The vorticity at which a superconducting disc nucleates in a non-uniform field

The linearized Ginzburg–Landau operator H = (−i∇ − A)² acts on the continuum disc r < 1, with ∂ψ/∂r = 0 at r = 1. The field is B = 6 − 8r², plus a line of 0.5 flux quanta at the centre, where ψ vanishes, so A_φ = 0.5/r + 3r − 2r³. Which angular factor e^(imφ) has the lowest level E, and what is E?

Bounds, including those on the potential, are rounded outwards (lower ones down, upper ones up). Gaps come from the printed numbers.

The enclosed flux is Φ = 0.5 + 3r² − 2r⁴ quanta, and sector m has the potential (m − Φ)²/r². Since 0.5 ≤ Φ ≤ 1.625, any m < 0 or m > 2 has a higher potential everywhere than the nearer of those two, and can't be lowest. Put x = r² and write the radial function as r^|m − 0.5| f(x). For f > 0 obeying the boundary conditions, a sector's lowest level lies within the range of Hf/f (Barta). When its numerator and denominator are expanded in x^j(1 − x)^(n − j), with n the larger degree, Hf/f is a weighted mean of the ratios of their coefficients. Numerical solutions suggest separating the sectors at 1.9.

The potential alone exceeds 2.2 for m = 0.

m = 1: Hf = −4x f″ − 6f′ − (3 − 11x + 12x² − 4x³)f, with f′(1) = −(1/4)f(1).
  f = 5 − x, f′ = −1,
  Hf/f = (−9 + 58x − 71x² + 32x³ − 4x⁴)/(5 − x).
The ratios are −9/5 ≈ −1.80, 22/19 ≈ 1.16, 49/27 ≈ 1.81, 28/17 ≈ 1.65, 6/4 ≈ 1.50, all below 1.9.

m = 2: Hf = −4x f″ − 10f′ − (9 − 15x + 12x² − 4x³)f, with f′(1) = −(3/4)f(1).
  f = 20 − 23x + 18x² − 9x³ + 2x⁴, f′ = −23 + 36x − 27x² + 8x³,
  Hf/f = (50 + 3x − 261x² + 531x³ − 461x⁴ + 210x⁵ − 60x⁶ + 8x⁷)/(20 − 23x + 18x² − 9x³ + 2x⁴).
The ratios are 50/20 ≈ 2.50, 353/117 ≈ 3.02, 807/300 ≈ 2.69, 1021/436 ≈ 2.34, 863/386 ≈ 2.24, 498/207 ≈ 2.41, 164/62 ≈ 2.65, 20/8 ≈ 2.50, all above 1.9.

So the ground state has m = 1. Polynomials fitted to flatten Hf/f about the numerical energies, checked exactly, for it and for m = 2, which lies about 1.45 higher:
degree | E ≥ | E ≤ | m = 2 level ≥ | ≤ | E's gap/splitting | seconds
3 | 0.78 | 1.30 | 1.9 | 3.1 | 0.36 | 0.01
4 | 1.021 | 1.095 | 2.40 | 2.61 | 0.051 | 0.01
6 | 1.0589 | 1.0610 | 2.5092 | 2.5135 | 0.0014 | 0.02
8 | 1.059935 | 1.059961 | 2.511372 | 2.511433 | 1.8e-5 | 0.02
11 | 1.059948147 | 1.059948174 | 2.511402514 | 2.511402573 | 1.9e-8 | 0.03

The candidate sectors' lowest levels are about 4.806 (m = 0), 1.060 (m = 1) and 2.511 (m = 2).

The lowest sector as B is scaled, with the flux line fixed:
factor | m | lower | upper
0.3 | 1 | 0.9403 | 0.9404
0.55 | 1 | 0.8079 | 0.8080
0.85 | 1 | 0.9063 | 0.9064
1 | 1 | 1.0599 | 1.0600
1.1 | 1 | 1.2007 | 1.2008
So E is lower at factor 0.55 than at 0.3, although the field is stronger.